Casimir inequalities for a spin-(½, 1, ½, 1, ½) Heisenberg strip with five sites, one square and two pendant spins per cell

Each cell n ∈ ℤ has spins aₙ, bₙ, cₙ, dₙ and fₙ of lengths ½, 1, ½, 1 and ½ (ħ = 1), and

H = Σₙ [aₙ·bₙ + dₙ·fₙ + aₙ·cₙ + cₙ·fₙ + cₙ·aₙ₊₁ + fₙ·cₙ₊₁].

Bound the ground-state energy per cell, e, in exact rationals by adding angular momenta.

Bounds and percentage ranges are rounded outwards (lower ends down, upper ends up), but a fraction's decimal after ≈ is rounded to the nearest. The gap and percentages come from the printed bounds.

Averaged over n, let x = ⟨aₙ·bₙ + dₙ·fₙ⟩/2 and y = ⟨aₙ·cₙ + cₙ·fₙ + cₙ·aₙ₊₁ + fₙ·cₙ₊₁⟩/4, so that e = 2x + 4y. A block here is two groups of spins, with one coupling inside each and one between them. The pairs in a group of total length A add up to [A(A + 1) − Σs(s + 1)]/2, and groups of lengths A ≥ B have a scalar product in [−B(A + 1), AB]. A block's lowest level, averaged over its images under the lattice's symmetries, is a linear inequality on the means, and a linear program combines these.

Single bonds give x ≥ −1 and y ≥ −3/4, so e ≥ −2 − 3 = −5.

Blocks of three spins:
- a₁·(b₁ + c₁) ≥ −½×(3/2 + 1), so x + y ≥ −5/4 (the last optimum had −7/4).
- c₁·(f₁ + a₂) ≥ −½×(1 + 1), so y ≥ −1/2 (was −3/4).
Then e = 2(x + y) + 2y ≥ −5/2 − 1 = −7/2 = −3.5. An optimal point is x = −3/4, y = −1/2.

Blocks of four spins:
- f₁·(c₁ + d₁ + c₂) ≥ −½×(2 + 1), so x + 2y ≥ −3/2 (was −7/4).
Then e = 2(x + 2y) ≥ −3. An optimal point is x = −1, y = −1/4. Such blocks of five or six gain nothing in x and y alone.

All two-group blocks of up to six among seven consecutive spins (ordered a₁, b₁, c₁, d₁, f₁, a₂, …), with 14 unknowns, stay at −3.

From above, take products of blocks in which two groups at full length are coupled to their least total spin. The projection theorem gives the moments, and a bond between blocks has their product. Periods of 1 and 2 cells were searched.
- Single spins, repeated every cell: point a₁, f₁ up and b₁, c₁, d₁ down. Then x = −1/2 and y = −1/4, so e ≤ −2.
- Pairs, repeated every cell: couple b₁ with a₁ to total spin ½, pointing up, so that ⟨a₁·b₁⟩ = −1, ⟨bᶻ₁⟩ = 2/3 and ⟨aᶻ₁⟩ = −1/6; likewise d₁ with f₁, pointing up; point c₁ up. Then x = −1 and y = −1/12, so e ≤ −7/3 ≈ −2.3333.
- Up to five spins, repeated every cell: couple b₁ with a₁ to total spin ½, pointing up, so that ⟨a₁·b₁⟩ = −1, ⟨bᶻ₁⟩ = 2/3 and ⟨aᶻ₁⟩ = −1/6; couple c₁ + d₁ (spin 3/2) with f₁ to total spin 1, pointing up, so that ⟨c₁·f₁⟩ = −5/12, ⟨d₁·f₁⟩ = −5/6, ⟨cᶻ₁⟩ = 5/12, ⟨dᶻ₁⟩ = 5/6 and ⟨fᶻ₁⟩ = −1/4. Then x = (−1 − 5/6)/2 = −11/12 and y = (−2×5/72 − 5/12 − 5/48)/4 = −95/576, so e ≤ −359/144 ≈ −2.4931.

Numerically, locally translation-invariant density matrices on 9 spins certify e ≥ −2.908 (0.9 s for the best cluster tried), and a matrix-product state of bond dimension 32 certifies e ≤ −2.857 (0.7 s). The gap between the rational bounds −3 and −359/144 is 0.507, about 18% of |e| ≈ 2.857. By the numerical bounds, the rational lower bound's own error is 18 to 29% of that gap.

The matrix-product state has x = −0.845 and y = −0.292 (uncertified).

With coupling J on the y bonds, e = 2x + 4Jy. Other blocks then matter too:
- c₂·(f₁ + a₂ + f₂ + a₃) ≥ −½×(2 + 1), so y ≥ −3/8.

J | optimal x, y | e ≥
0 to 1 | −1, −1/4 | −2 − J
1 to 4 | −3/4, −3/8 | −3/2 − (3/2)J